Choosing moments to bound the energy of the cation of fulvalene in the Pariser–Parr–Pople model

The neutral parent is C₁₀H₈, with the SMILES C1=CC(=C2C=CC=C2)C=C1. Its 10 carbons, numbered in that order, have one π orbital each, and the 11 bonds are 1–2–…–8, 9–10, 1–10, 3–9 and 4–8. The Hamiltonian is H = −t Σ hᵢⱼ + U Σ nᵢ↑nᵢ↓ + Σ Vᵢⱼ(nᵢ − 1)(nⱼ − 1), where hᵢⱼ = Σσ (c†ᵢσ cⱼσ + h.c.) hops along a bond. Here t = 2.4 eV and U = 11.26 eV. The geometry is idealized as flat, with bonds of 1.4 Å, regular rings and radial bonds from the rings; 2–3–4–5 is trans. The last sum has each pair of atoms once. At r Å apart, Vᵢⱼ is Ohno's form U/√(1 + (Ur/14.4)²) rounded to 0.01 eV, which at the shortest distances gives 7.59 eV at 1.40 Å, 5.54 eV at 2.265 Å and 5.14 eV at 2.49 Å.

E₀ is the lowest energy of this finite lattice model with nine π electrons. Which of 11 families of constraints raise a lower bound on it most cheaply?

Bounds are rounded outwards (lower ones down, upper ones up), and in the table of candidates, shares between 1.5% and 2% are rounded down. Unless stated otherwise, gaps and percentages come from the printed numbers.

The Hückel levels are −5.527, −4.466, −2.400, −1.483 (twice), −0.610, 3.127, 3.883 (twice) and 5.076 eV, so nine free electrons leave an open shell, with three in the two orbitals at −1.483 eV, at a total of −29.24 eV. With the interaction, the best determinant found gives E₀ ≤ −21.937 eV, and a Lanczos vector of spin 1/2 over 52,920 determinants gives E₀ ≤ −23.107 eV. Their difference, 1.170 eV, serves as the correlation energy.

A ground state chosen with total Sᶻ = ½ makes the matrix ⟨A†B⟩ positive semidefinite for A, B in any list of operators, and has ⟨A†(Σnᵢ − 9)⟩ = ⟨A†(Sᶻ − ½)⟩ = 0, so the least ⟨H⟩ under these conditions is a lower bound. The first list has 1, cᵢσ, nᵢ, nᵢ↑nᵢ↓, cᵢ↑cᵢ↓, the spins Sᵢ and their adjoints. Averaging over the four permutations of the atoms that preserve H leaves 183 unknown moments, and the bound is −31.096 eV. No state has the optimal moments found. They make atom 3 empty, single and double with probabilities p₀ = 0.105, p₁ = 0.895 and p₂ = 0.000, for which Cauchy–Schwarz limits √(⟨h₂₃⟩² + ⟨h₃₄⟩² + ⟨h₃₉⟩²) to √(8p₁)(√p₀ + √p₂) = 0.87, yet they have √(0.832² + 1.341² + 0.832²) = 1.78.

At atom 3 the equations of motion are
  [c₃↑, H] = −2.4c₂↑ − 2.4c₄↑ − 2.4c₉↑ + 11.26n₃↓c₃↑ + φc₃↑,
  [n₃↓c₃↑, H] = 11.26n₃↓c₃↑ + φn₃↓c₃↑ − 2.4(n₃↓c₂↑ − S⁻₃c₂↓ + c†₂↓c₃↑c₃↓) − 2.4(n₃↓c₄↑ − S⁻₃c₄↓ + c†₄↓c₃↑c₃↓) − 2.4(n₃↓c₉↑ − S⁻₃c₉↓ + c†₉↓c₃↑c₃↓),
where φ = 7.59(n₂ − 1) + 7.59(n₄ − 1) + 7.59(n₉ − 1) + 5.54(n₁ − 1) + … is the potential of the other atoms.
They suggest some of these 11 candidates, each taken together with adjoints, spin-rotated images and i ↔ j:
- Hubbard operators: nᵢ↓cᵢ↑ on the 10 atoms
- bond hops: c†ᵢσ cⱼσ′ on the 11 bonds
- bond pairs: cᵢσ cⱼσ′ on the 11 bonds
- spin-dressed electrons: Sᶻᵢcⱼ↑ + S⁻ᵢcⱼ↓ on the 11 bonds
- charge-dressed electrons: nᵢcⱼ↑ on the 11 bonds
- assisted hops: Σσ (nᵢ,−σ − ½)c†ᵢσ cⱼσ on the 11 bonds
- spin-dressed Hubbard operators: Sᶻᵢ(nⱼ↓ − ½)cⱼ↑ + S⁻ᵢ(nⱼ↑ − ½)cⱼ↓ on the 11 bonds
- distant spin dressings: Sᶻᵢcₖ↑ + S⁻ᵢcₖ↓ on the 14 pairs i, k two bonds apart
- distant pair dressings: c†ₖ↓cᵢ↑cᵢ↓ on the 14 pairs i, k two bonds apart
- two-site density matrices: ρ ⪰ 0 on the 11 bonds
- three-site density matrices: ρ ⪰ 0 on the 14 connected triples

Each round tries every candidate left. The table gives the share of the remaining gap that it closes, and in brackets the moments that it adds. Of those that close at least 2% and a third of the round's largest share, the best per added moment is kept. A row ends when its family is kept. We stop after six rounds. Figures for sets whose bounds aren't printed use unrounded values.

candidate | round 1 | round 2 | round 3 | round 4 | round 5 | round 6
Hubbard operators | 37% (76) | 26% (56)
bond hops | 55% (367) | 41% (355) | 31% (355) | 14% (333)
bond pairs | 21% (152) | 5% (140) | <0.1% (140) | 0.1% (132) | 1.5% (117) | 0.3% (103)
spin-dressed electrons | <0.1% (236) | 12% (216) | 7% (304) | 18% (481) | 23% (449) | 23% (378)
charge-dressed electrons | 25% (226) | 6% (206) | 34% (294)
assisted hops | 22% (287) | 15% (267) | 7% (263) | 3% (249) | 10% (419) | 6% (348)
spin-dressed Hubbard operators | <0.1% (254) | 4% (234) | 3% (304) | 4% (517) | 5% (503) | 5% (378)
distant spin dressings | 0% (341) | 1% (341) | 4% (428) | 15% (679) | 21% (643) | 12% (604)
distant pair dressings | 1% (302) | 0.3% (302) | 2% (400) | 6% (630) | 8% (618) | 4% (572)
two-site density matrices | 26% (20)
three-site density matrices | 50% (633) | 32% (613) | 28% (591) | 16% (511) | 24% (447)

round | added | moments | largest block | seconds for the kept set | E₀ ≥ | gap/correlation energy
1 | two-site density matrices | 203 | 9 | 0.3 | −29.035 | 507%
2 | Hubbard operators | 259 | 9 | 0.3 | −27.518 | 377%
3 | charge-dressed electrons | 553 | 12 | 0.8 | −26.024 | 249%
4 | bond hops | 886 | 21 | 1.9 | −25.605 | 214%
5 | three-site density matrices | 1333 | 21 | 4.7 | −25.006 | 162%
6 | spin-dressed electrons | 1711 | 21 | 8.8 | −24.571 | 125%

The charge-dressed electrons work together with the Hubbard operators: they raise the bound by 0.352 eV in round 2, but by 1.494 eV in round 3. Once the two-site density matrices are in, the gain from charge-dressed electrons falls from 2.001 eV to 0.352 eV. Leaving one family out of the final set multiplies its gap by 1.00 (two-site density matrices), 1.23 (Hubbard operators), 1.31 (charge-dressed electrons), 1.40 (bond hops), 1.31 (three-site density matrices) and 1.30 (spin-dressed electrons).

Here are some uncertified moments of the optima found, beside the symmetry-averaged trial state's. Spin correlations are left out where the energy needn't fix them yet.

moment | round 1 | round 2 | round 6 | trial state
⟨n₁⟩ | 0.869 | 0.887 | 0.877 | 0.877
⟨n₂⟩ | 0.938 | 0.901 | 0.908 | 0.924
⟨n₃⟩ | 0.886 | 0.923 | 0.929 | 0.897
⟨n₁↑n₁↓⟩ | 0.051 | 0.134 | 0.123 | 0.133
⟨n₂↑n₂↓⟩ | 0.062 | 0.116 | 0.128 | 0.150
⟨n₃↑n₃↓⟩ | 0.048 | 0.177 | 0.173 | 0.178
⟨h₁₂⟩ | 1.286 | 1.288 | 1.206 | 1.327
⟨h₁,₁₀⟩ | 1.067 | 1.032 | 1.036 | 0.919
⟨h₂₃⟩ | 0.903 | 0.881 | 0.909 | 0.793
⟨h₃₄⟩ | 1.222 | 1.241 | 1.123 | 1.269
⟨S₁·S₂⟩ | – | – | −0.220 | −0.250
⟨S₁·S₁₀⟩ | – | – | −0.173 | −0.129
⟨S₂·S₃⟩ | – | – | −0.120 | −0.077
⟨S₃·S₄⟩ | – | – | −0.198 | −0.201

With the multipliers checked in interval arithmetic, the families kept give −24.571 ≤ E₀ ≤ −23.107 eV. For the plain Hubbard model on the same graph, in units of t, here is the bracket with the first list and Hubbard operators, and the share of it that one more family closes.

model | Hubbard, U = 1t | Hubbard, U = 2t | Hubbard, U = 4t
E₀ ≤ | −10.367 | −8.898 | −6.864
E₀ ≥ | −10.782 | −9.798 | −8.392
bond hops | 1% | 1% | 0.2%
bond pairs | 0% | 0% | 0%
spin-dressed electrons | 56% | 53% | 48%
charge-dressed electrons | 14% | 10% | 8%
assisted hops | 0% | <0.1% | 1%
spin-dressed Hubbard operators | 4% | 4% | 5%
distant spin dressings | 46% | 36% | 26%
distant pair dressings | 13% | 7% | 3%
two-site density matrices | 7% | 5% | 9%
three-site density matrices | 31% | 33% | 40%